Saturation field of competing exchange on a modulated face-centred cubic lattice, J = (0.6, −1)

Spins 1/2 sit on an infinite face-centred cubic lattice with a periodic pattern of couplings. Its 3D cell has four sites (A1 to A4), and A2(0,1,0) is A2 shifted by (0,1,0) cells. Each cell's 24 bonds form two symmetry classes:
class 1, J₁ = 0.6: A1–A2, A1–A2(0,1,0), A1–A3, A1–A3(1,0,0), A1–A4(1,0,0), A1–A4(1,0,−1), A2–A3, A2–A3(0,0,1), A2–A4(0,−1,0), A2–A4(1,−1,0), A3–A4(0,0,−1), A3–A4(0,−1,−1) (making a connected net)
class 2, J₂ = −1: A1–A2(0,0,−1), A1–A2(0,1,−1), A1–A3(0,1,0), A1–A3(1,1,0), A1–A4, A1–A4(0,0,−1), A2–A3(1,0,0), A2–A3(1,0,1), A2–A4, A2–A4(1,0,0), A3–A4, A3–A4(0,−1,0) (making a connected net)
H = Σ J Sᵢ·Sⱼ − h Σ Sᶻᵢ counts each bond once, with ħ = 1. Bound h*, the least h at which the fully polarized state is a ground state.

Bounds are rounded outwards (lower ones down, upper ones up). Gaps and percentages come from the printed bounds.

Let p₁, p₂ average the singlet projector Π = 1/4 − S·S by class, and n average ν = 1/2 − Sᶻ. A cell's energy exceeds the polarized state's by −7.2 p₁ + 12p₂ + 4hn. Since 0 ≤ Πᵢⱼ ≤ νᵢ + νⱼ, and the antiferromagnetic couplings sum to 3.6 at A1, h* ≤ 3.6.

Give a magnon, or one flipped spin, the amplitudes u = −4, 4, 0, 1 on A1, A2, A3, A4, changing sign with each step along the third axis. A bond's Π is then (Δu)²/2, and by class Σ(Δu)² is 2 × 1² + 3 × 3² + 4 × 4² + 5² + 2 × 8² = 246 and 2 × 1² + 3 × 3² + 4 × 4² + 5² = 118. So h* ≥ (0.6 × 246 − 118)/(2 × 33) = 74/165 > 0.448.

Each of these optimized states lies below the polarized one for h under its entry, by interval arithmetic.
state | h* ≥
one magnon, with Bloch phases (0°, 100°, 110°) per cell | 0.533
20 unentangled spins, repeated by (1,0,0) (0,2,−1) (0,1,2), with n = 0.04 | 0.493
A search for compact bound states of two, three or four magnons found none that beats one magnon.

Spread the coefficients of −7.2 p₁ + 12p₂ + 4hn over a cluster to make an operator W, perhaps with added terms whose weights cancel over equivalent places. If W ≥ 0, then summing its symmetry copies shows that no state lies below the polarized one, so h* ≤ h. Here are six of 50 clusters tried with tuned weights, each the best trade-off of bound and simplicity in its size range, except V, picked as a weaker contrast:
I, a triangle with two of its 22 neighbours: A1, A2, A4, A3, A4(1,0,0)
II, a tetrahedron with three of its 24 neighbours: A1, A2, A3, A4, A1(−1,−1,0), A2(0,1,−1), A3(1,0,1)
III, a class-1 triangle with six of its 22 neighbours: A1, A2, A3, A1(0,−1,0), A2(0,0,−1), A3(1,0,0), A4(1,−1,0), A4(1,0,−1), A4(0,−1,−1)
IV, a square with eight of its 26 neighbours: A1, A2, A1(0,−1,0), A2(0,0,−1), A3, A3(1,0,0), A4(0,−1,−1), A4(0,−1,0), A4(0,0,−1), A4, A4(1,−1,0), A4(1,0,−1)
V, a class-1 triangle with nine of its 22 neighbours: A1, A2, A3, A1(0,−1,0), A2(0,0,−1), A3(1,0,0), A4(1,−1,0), A4(1,0,−1), A4(0,−1,−1), A1(−1,0,0), A2(0,1,0), A3(0,0,1)
VI, a tetrahedron with nine of its 24 neighbours: A1, A2, A3, A4, A1(0,−1,0), A2(0,0,−1), A3(1,0,0), A4(1,0,0), A4(0,−1,0), A4(0,0,−1), A4(1,−1,0), A4(1,0,−1), A4(0,−1,−1)
The table has the best h at which a search by Newton's method certified each, to 0.001, with the number of free weights in brackets.
cluster | sites | equal weights | tuned weights | added pair terms | added three-site terms | gap relative to 0.533 | seconds
I | 5 | 2.898 | 0.978 (10) | 0.978 (22) | 0.978 (32) | 83% | 0.4
II | 7 | 3.396 | 0.978 (3) | 0.978 (5) | none free | 83% | 0.8
III | 9 | 2.341 | 0.917 (7) | 0.909 (17) | 0.905 (29) | 70% | 8
IV | 12 | 2.939 | 0.889 (39) | not run | not run | 67% | 15
V | 12 | 3.068 | 0.917 (9) | 0.905 (31) | not run | 70% | 24
VI | 13 | 2.702 | 0.888 (13) | 0.872 (45) | not run | 64% | 50

At h = 0.89, number the sites of VI from 1 to 13 and share out these weights evenly:
Π, class 1, total −7.2: −1.78 over 1–2, 1–3, 2–3; −1.91 over 1–7, 2–5, 3–6; −0.06 over 1–8, 2–9, 3–10; −1.85 over 1–12, 2–11, 3–13; −1.6 over 5–11, 6–13, 7–12
Π, class 2, total 12: 2.47 over 1–4, 2–4, 3–4; 3.27 over 1–6, 2–7, 3–5; 0.04 over 1–10, 2–8, 3–9; 3.08 over 5–6, 5–7, 6–7; 0.05 over 5–9, 6–10, 7–8; 3.09 over 5–13, 6–12, 7–11
ν, total 3.56: 2.75 over 1, 2, 3; −0.32 over 4; 0.04 over 5, 6, 7; 0.02 over 8, 9, 10; 1.07 over 11, 12, 13
With 1 to 6 flipped spins, W's lowest levels are 0.0019, 0.0027, 0.0019, 0.0019, 0.0084, 0.016, and no other sector of flipped spins goes below the least of them. Interval Cholesky factorization proves W ≥ 0.0018 outside the polarized state, where it vanishes, so h* ≤ 0.89. The table's 0.888 comes from a separate certificate at that h, with the weights tuned to seven decimals.

The best upper bound is the table's entry for VI with added pair terms, whose certificate isn't printed. So 0.533 ≤ h* ≤ 0.872. Cluster VI closes 89% of the distance from 3.6 to 0.533. No state tried beats the single magnon's 0.533, but the bounds leave room for one.